CO₂²¹⁺ as a scalene triangle: a lower bound from the local energy, built term by term

An electron moves around these fixed nuclei, with positions (x, y, z) in bohr:
  1: charge 6 at (−0.56, 0.12, 0)
  2: charge 8 at (−0.04, −0.24, 0)
  3: charge 8 at (0.27, 0.18, 0)
E is the ground-state energy. In atomic units, without the constant repulsion between the nuclei, H = −∇²/2 + V, where V is the sum over the nuclei of −(charge)/(distance from the nucleus). Write Δ for ∇².
A variational calculation with many Gaussians gives E ≈ −58.744 (computed). The task is to prove a lower bound without a basis set.

Terms that are alike share a coefficient, and are written as sums:
  Σ is over all the nuclei
  Σ_A is over nucleus 1
  Σ_B is over nucleus 2
  Σ_C is over nucleus 3
  Σ_K is over the pair (2, 3), 0.52 apart
  Σ_L is over the pair (1, 2), 0.63 apart
  Σ_M is over the pair (1, 3), 0.83 apart
  Σ_T is over the triple (1, 2, 3)
Inside a sum, a, b and d are the electron's distances from the first, second and third nucleus. So |∇a| = 1 and Δa = 2/a, and c = ∇a·∇b is the cosine of the angle between the directions to the two nuclei. Also r² = x² + y² + z².

The local energy of φ = exp(−S) is
  W = Hφ/φ = V + ΔS/2 − |∇S|²/2.
For any state ψ, integration by parts gives ⟨ψ|H − W|ψ⟩ = ∫|∇ψ − ψ∇φ/φ|²/2 ≥ 0, so E ≥ inf W (Barta's inequality). Here S must be finite inside the region. It may have cusps, but no kink across a surface, which would add a delta function to W. W is concave in the coefficients of S, so optimizing them is a convex problem with one constraint for each configuration, and only a few constraints are active. Adding a multiple of f to S changes W at the rate Δf/2 − ∇S·∇f. It can raise the best bound by at most its coefficient times the sum of these rates, weighted by the active constraints' Lagrange multipliers. Limits are for ε → 0⁺. Where W diverges, the constraint is that its leading coefficient is not negative, and the rates are those of that coefficient. The rates use the printed coefficients. Multipliers and optimized values are only computed. The multipliers add up to 1, apart from those where W diverges, and negligible ones are left out. “Proved” means that W ≥ the bound was verified for all configurations by interval arithmetic on boxes, with 1/r as a coordinate far away, and with each pole bounded through its coefficient. Proved bounds are rounded down, and the gaps and their percentages come from the bounds and E as printed.

Start with S = α Σ_A(a) + β Σ_B(a) + γ Σ_C(a), a product of orbitals on all the nuclei. W's poles at the nuclei must not be negative, so α ≥ 6, β ≥ 8 and γ ≥ 8. But far away all the ∇a are parallel, so |∇S|² tends to at least 484, and the best bound is only −242. S needs each cusp only near its own nucleus.

Each new term comes from a scan of simple ones, with additive constants sized from the variational calculation. Every candidate in turn is added, with all the coefficients roughly optimized, and one is picked by how close its bound comes to the computed E, with a penalty for a long formula. The other candidates shown are sampled afterwards, favouring those that gain, but leaving out any that beat it or nearly tie. Pairs of the candidates shown are tried too, though some may be skipped. A pair is kept only if it looks clearly better than those tried that include the term picked and have no tiny coefficient. The search also tries dropping a term that it added earlier. These tries are reported only when they are adopted.

Round 1. About 330 candidates are tried for a term δf, including these:
  f = Σ_T(1/(a + b + d)).
  f = (x³ − 3xy²)/(0.1 + r²)³, Δf = −54x³/(0.1 + r²)⁴ + 162xy²/(0.1 + r²)⁴ + 48r²x³/(0.1 + r²)⁵ − 144r²xy²/(0.1 + r²)⁵.
  f = ln(Σ_A(exp(−6a)) + 1.5 Σ_B(exp(−6a)) + Σ_C(exp(−6a))).
  f = ln(Σ_A(exp(−6a)) + 0.03 Σ_B(exp(−6a)) + Σ_C(exp(−6a))).
With all the coefficients optimized again:
  f | best δ | bound
  Σ_T(1/(a + b + d)) | −4.1 | −210.6
  (x³ − 3xy²)/(0.1 + r²)³ | no gain (meaning under about 1% of what is left to gain)
  ln(Σ_A(exp(−6a)) + 1.5 Σ_B(exp(−6a)) + Σ_C(exp(−6a))) | −1.3 | −60.9
  ln(Σ_A(exp(−6a)) + 0.03 Σ_B(exp(−6a)) + Σ_C(exp(−6a))) | −1.9 | −83.2
Keep ln(Σ_A(exp(−6a)) + 1.5 Σ_B(exp(−6a)) + Σ_C(exp(−6a))), so that S = α Σ_A(a) + β Σ_B(a) + γ Σ_C(a) + δ ln(Σ_A(exp(−6a)) + 1.5 Σ_B(exp(−6a)) + Σ_C(exp(−6a))).
With δ = −1.34, γ = 0.6, β = 0.47 and α = 0.3, E ≥ −61 is proved, which leaves a gap of 2.3 to the computed E.
At the optimum, the active constraints are:
  (1) (−0.02, 0.02, 0.13), 0.29 from nucleus 2: multiplier 0.65
  (2) (−0.04, −0.32, 0), 0.080 from nucleus 2: multiplier 0.31
  (3) (0.324, 0.195, 0), 0.056 from nucleus 3: multiplier 0.04

Round 2. About 320 candidates are tried for a term ηf, including these:
  f = y²/(0.1 + r²), Δf = 2/(0.1 + r²) − 14y²/(0.1 + r²)² + 8r²y²/(0.1 + r²)³.
  f = y²/(0.03 + r²), Δf = 2/(0.03 + r²) − 14y²/(0.03 + r²)² + 8r²y²/(0.03 + r²)³.
  f = Σ_M(a/(0.5 + b)), Δf = Σ_M(2/(a(0.5 + b)) − 2a/(b(0.5 + b)²) − 2c/(0.5 + b)² + 2a/(0.5 + b)³).
  f = ln(0.03 Σ_A(exp(−4a)) + Σ_B(exp(−4a)) + Σ_C(exp(−4a))).
  f = Σ_L(b/(0.5 + a)), Δf = Σ_L(2/(b(0.5 + a)) − 2b/(a(0.5 + a)²) − 2c/(0.5 + a)² + 2b/(0.5 + a)³).
  f = ln(Σ(exp(−10a))), for which, with m for the sum, ∇m = Σ((−10 exp(−10a))∇a), Δm = Σ((100 − 20/a) exp(−10a)) and Δf = Δm/m − |∇m|²/m².
  f = ln(5 Σ_A(exp(−10a)) + Σ_B(exp(−10a)) + Σ_C(exp(−10a))).
With all the coefficients optimized again:
  f | rates at (1), (2), (3) | weighted sum | best η | bound
  y²/(0.1 + r²) | 7.2, −22, 0.79 | −2.1 | no gain
  y²/(0.03 + r²) | 17, −25, 3.1 | 3.4 | no gain
  Σ_M(a/(0.5 + b)) | 3.1, −0.071, −37 | 0.51 | no gain
  ln(0.03 Σ_A(exp(−4a)) + Σ_B(exp(−4a)) + Σ_C(exp(−4a))) | 4.3, −8.8, −27 | −1.0 | −0.69 | −60.38
  Σ_L(b/(0.5 + a)) | −1.6, 2.7, −2.3 | −0.30 | −0.42 | −60.85
  ln(Σ(exp(−10a))) | 32, −33, −85 | 7.2 | 0.10 | −60.51
  ln(5 Σ_A(exp(−10a)) + Σ_B(exp(−10a)) + Σ_C(exp(−10a))) | 34, −32, −85 | 8.8 | 0.087 | −60.32
Keep ln(5 Σ_A(exp(−10a)) + Σ_B(exp(−10a)) + Σ_C(exp(−10a))), so that S = α Σ_A(a) + β Σ_B(a) + γ Σ_C(a) + δ ln(Σ_A(exp(−6a)) + 1.5 Σ_B(exp(−6a)) + Σ_C(exp(−6a))) + η ln(5 Σ_A(exp(−10a)) + Σ_B(exp(−10a)) + Σ_C(exp(−10a))).
With η = 0.09, δ = −1.51, γ = 0.52, β = 0.4 and α = 0.22, E ≥ −60.41 is proved, which leaves a gap of 1.7.
At the optimum, the active constraints are:
  (1) (−0.13, 0.06, 0), 0.31 from nucleus 2: multiplier 0.3
  (2) (0.31, 0.03, 0), 0.16 from nucleus 3: multiplier 0.26
  (3) (−0.066, −0.324, 0), 0.088 from nucleus 2: multiplier 0.22
  (4) (−0.05, −0.03, 0.14), 0.25 from nucleus 2: multiplier 0.14
  (5) (0.324, 0.189, 0), 0.055 from nucleus 3: multiplier 0.08

Round 3. About 320 candidates are tried for a term ζf, including these:
  f = Σ_B(1/(0.01 + a²)), Δf = Σ_B(8a²/(0.01 + a²)³ − 6/(0.01 + a²)²).
  f = Σ_K((a − b)⁴), Δf = Σ_K(8(a − b)³/a − 8(a − b)³/b + 24(1 − c)(a − b)²).
  f = Σ_M(1/(a² + b²)), Δf = Σ_M(−12/(a² + b²)² + 8a²/(a² + b²)³ + 8b²/(a² + b²)³ + 16abc/(a² + b²)³).
  f = Σ_K(ln(a + b)), Δf = Σ_K(2/(a(a + b)) + 2/(b(a + b)) − 2(1 + c)/(a + b)²).
With all the coefficients optimized again:
  f | rates at (1), (2), (3), (4), (5) | weighted sum | best ζ | bound
  Σ_B(1/(0.01 + a²)) | 310, 16, 1100, 630, 85 | 430 | no gain
  Σ_K((a − b)⁴) | 0.14, 1.6, −5.0, 0.41, −7.0 | −1.1 | −0.23 | −60.19
  Σ_M(1/(a² + b²)) | −56, 13, 22, −22, 25 | −9.7 | no gain
  Σ_K(ln(a + b)) | −2.2, 3.1, −11, −1.6, 1.3 | −2.4 | −0.15 | −60.07
Keep Σ_K(ln(a + b)), so that S = α Σ_A(a) + β Σ_B(a) + γ Σ_C(a) + δ ln(Σ_A(exp(−6a)) + 1.5 Σ_B(exp(−6a)) + Σ_C(exp(−6a))) + η ln(5 Σ_A(exp(−10a)) + Σ_B(exp(−10a)) + Σ_C(exp(−10a))) + ζ Σ_K(ln(a + b)).
With ζ = −0.15, η = 0.09, δ = −1.507, γ = 0.76, β = 0.67 and α = 0.22, E ≥ −60.11 is proved, which leaves a gap of 1.4.
At the optimum, the active constraints are:
  (1) (−0.12, −0.36, 0), 0.14 from nucleus 2: multiplier 0.32
  (2) (0.23, 0.04, 0), 0.15 from nucleus 3: multiplier 0.32
  (3) (−0.05, −0.04, 0.17), 0.26 from nucleus 2: multiplier 0.24
  (4) (0.306, 0.187, 0), 0.037 from nucleus 3: multiplier 0.07
  (5) (−0.13, 0.06, 0.07), 0.32 from nucleus 2: multiplier 0.05

Round 4. About 310 candidates are tried for a term κf, including these:
  f = ln(0.1 Σ_A(exp(−4a)) + Σ_B(exp(−4a)) + Σ_C(exp(−4a))).
  f = ln(Σ_A(exp(−15a)) + Σ_B(exp(−15a)) + 0.03 Σ_C(exp(−15a))).
  f = Σ_B(ln(0.5 + a)), Δf = Σ_B(2/(a(0.5 + a)) − 1/(0.5 + a)²).
  f = ln(Σ_A(exp(−10a)) + Σ_B(exp(−10a)) + 0.1 Σ_C(exp(−10a))).
  f = (x³ − 3xy²)/(0.1 + r²)², Δf = −36x³/(0.1 + r²)³ + 108xy²/(0.1 + r²)³ + 24r²x³/(0.1 + r²)⁴ − 72r²xy²/(0.1 + r²)⁴.
  f = Σ_A(√(0.1 + a²)), Δf = Σ_A(3/√(0.1 + a²) − a²/((0.1 + a²)√(0.1 + a²))).
With all the coefficients optimized again:
  f | rates at (1), (2), (3), (4), (5) | weighted sum | best κ | bound
  ln(0.1 Σ_A(exp(−4a)) + Σ_B(exp(−4a)) + Σ_C(exp(−4a))) | 11, −8.3, 8.4, −61, 6.5 | −1.1 | −0.67 | −59.75
  ln(Σ_A(exp(−15a)) + Σ_B(exp(−15a)) + 0.03 Σ_C(exp(−15a))) | 32, 45, 38, −270, 53 | 18 | 0.015 | −59.94
  Σ_B(ln(0.5 + a)) | −4.5, 5.3, −4.0, −5.7, −3.1 | −1.3 | −0.18 | −59.90
  ln(Σ_A(exp(−10a)) + Σ_B(exp(−10a)) + 0.1 Σ_C(exp(−10a))) | 22, 6.6, 28, −170, 29 | 5.4 | 0.050 | −59.86
  (x³ − 3xy²)/(0.1 + r²)² | −53, −55, 2.0, −15, −1.7 | −35 | −0.0051 | −59.98
  Σ_A(√(0.1 + a²)) | −0.80, 0.45, 2.1, −7.2, 4.2 | 0.098 | 1.8 | −60.03
Keep ln(0.1 Σ_A(exp(−4a)) + Σ_B(exp(−4a)) + Σ_C(exp(−4a))), so that S = α Σ_A(a) + β Σ_B(a) + γ Σ_C(a) + δ ln(Σ_A(exp(−6a)) + 1.5 Σ_B(exp(−6a)) + Σ_C(exp(−6a))) + η ln(5 Σ_A(exp(−10a)) + Σ_B(exp(−10a)) + Σ_C(exp(−10a))) + ζ Σ_K(ln(a + b)) + κ ln(0.1 Σ_A(exp(−4a)) + Σ_B(exp(−4a)) + Σ_C(exp(−4a))).
With κ = −0.7, ζ = −0.2, η = 0.04, δ = −1.02, γ = 0.6, β = 0.51 and α = 0.24, E ≥ −59.79 is proved, which leaves a gap of 1.0.

So far, S = 0.24 Σ_A(a) + 0.51 Σ_B(a) + 0.6 Σ_C(a) − 1.02 ln(Σ_A(exp(−6a)) + 1.5 Σ_B(exp(−6a)) + Σ_C(exp(−6a))) + 0.04 ln(5 Σ_A(exp(−10a)) + Σ_B(exp(−10a)) + Σ_C(exp(−10a))) − 0.2 Σ_K(ln(a + b)) − 0.7 ln(0.1 Σ_A(exp(−4a)) + Σ_B(exp(−4a)) + Σ_C(exp(−4a)))
gives E ≥ −59.79. The gap is 1.8% of the binding energy, −E.

The search went further. Those steps are left out, as each gained little or was not proved, but they did lead to a better bound. The best one proved is E ≥ −59.69, which leaves a gap of 0.95, and comes from
  S = 0.38 Σ_A(a) + 0.673 Σ_B(a) + 0.68 Σ_C(a) − 0.95 ln(Σ_A(exp(−6a)) + 1.5 Σ_B(exp(−6a)) + Σ_C(exp(−6a))) − 0.25 Σ_K(ln(a + b)) − 0.7 ln(0.1 Σ_A(exp(−4a)) + Σ_B(exp(−4a)) + Σ_C(exp(−4a))) − 0.08 Σ_L(ln(a + b)).